Ranking 4 shapes of H₆⁵⁺

Shape I: Sites 1–6 are fixed at (0,0,0), (0,1,1), (1,1,0), (2,1,1), (3,1,0) and (3,2,1), in units of 1.6/√2.
Shape II: Sites 1–6 are fixed at (0,0,2), (0,1,1), (1,1,0), (1,1,2), (1,2,1) and (2,2,2), in units of 1.6/√2.
Shape III: Sites 1–6 are fixed at (0,0,1), (1,1,1), (2,1,0), (2,1,2), (3,1,1) and (4,2,1), in units of 1.6/√2.
Shape IV: Sites 1–6 are fixed at (0,0,1), (0,1,0), (1,0,0), (2,0,1), (3,0,0) and (3,1,1), in units of 1.6/√2.
Each site holds a proton. An electron in ℝ³ has H = −½Δ − Σ Zᵢ/rᵢ in atomic units, Zᵢ being the 6 charges and rᵢ its distances to them. How do I, II, III and IV rank by the ground energy E, and by E + U with the nuclear repulsion U?

Bounds are rounded outwards (lower ones down, upper ones up). Differences and the percentage come from the printed bounds.

First, each one's point group, its repulsion, and the upper bound from an atomic orbital exp(−Zᵢrᵢ) on the best site:
I (Ci): U = 7/1.6 + 2/√5.12 + 2/√7.68 + 3/√12.8 + 1/√17.92 is in [7.0553, 7.0554]. Site 3 feels the potential 3/1.6 + 1/2.26 + 1/2.77 ≈ 2.68, and gives E ≤ −2.95.
II (Cs): U = 9/1.6 + 1/√5.12 + 4/√7.68 + 1/3.2 is in [7.8228, 7.8229]. Site 4 feels the potential 4/1.6 + 1/2.26 ≈ 2.94, and gives E ≤ −3.16.
III (C₂h): U = 6/1.6 + 2/√5.12 + 4/√7.68 + 2/√12.8 + 1/√25.6 is in [6.8339, 6.8340]. Site 2 feels the potential 3/1.6 + 1/2.26 + 1/3.58 ≈ 2.60, and gives E ≤ −2.88.
IV (C₂): U = 7/1.6 + 2/√5.12 + 2/√7.68 + 4/√12.8 is in [7.0986, 7.0987]. Site 3 is as in I.

By Lieb's monotonicity theorem, E can't fall if none of the 15 distances shrinks.
E(II) ≤ E(III): going from one to the other stretches R₁₄ from 1.6 to 2.77, R₁₅ from 2.77 to 3.58, R₁₆ from 3.2 to 5.06, R₂₅ from 1.6 to 2.26, R₂₆ from 2.77 to 3.58 and R₄₆ from 1.6 to 2.77.
E(IV) ≤ E(I): sending IV's sites 1–6 to I's 2, 1, 3, 4, 5, 6 stretches R₂₆ from 3.58 to 4.23.

Write E = −k²/2. Relative to −½Δ + k²/2, each k/rᵢ has the eigenvalue 1/n on the nth shell of Sturmians (hydrogen orbitals with exponent k) about its site. Raising these to 1/(N+1) past shell N can only strengthen the attraction, and dropping them only weaken it, so finite matrices enclose E (Birman–Schwinger). The table has these enclosures, and how many of the 6 pairs they order.
N | I | II | III | IV | by E | by E+U | time
2 | [−4.02, −2.20] | [−4.16, −2.52] | [−3.99, −2.18] | [−4.02, −2.21] | 0 | 0 | 60 ms
4 | [−3.40, −3.11] | [−3.72, −3.56] | [−3.38, −3.07] | [−3.41, −3.14] | 3 | 3 | 80 ms
6 | [−3.344, −3.295] | [−3.696, −3.668] | [−3.334, −3.284] | [−3.358, −3.315] | 3 | 5 | 0.2 s
8 | [−3.336, −3.318] | [−3.691, −3.677] | [−3.326, −3.307] | [−3.351, −3.334] | 4 | 6 | 0.7 s
10 | [−3.3324, −3.3239] | [−3.6881, −3.6814] | [−3.3222, −3.3131] | [−3.3479, −3.3396] | 6 | 6 | 2.6 s

With the best bounds above, the differences in E are IV − II in [0.333, 0.349], I − IV in [0.007, 0.024] and III − I in [0.001, 0.020]. So II < IV < I < III. The widest enclosure is 2.5% of the least difference between II and III, 0.3592. The differences in E + U are I − III in [0.202, 0.220], IV − I in [0.019, 0.037] and II − IV in [0.375, 0.391]. So III < I < IV < II.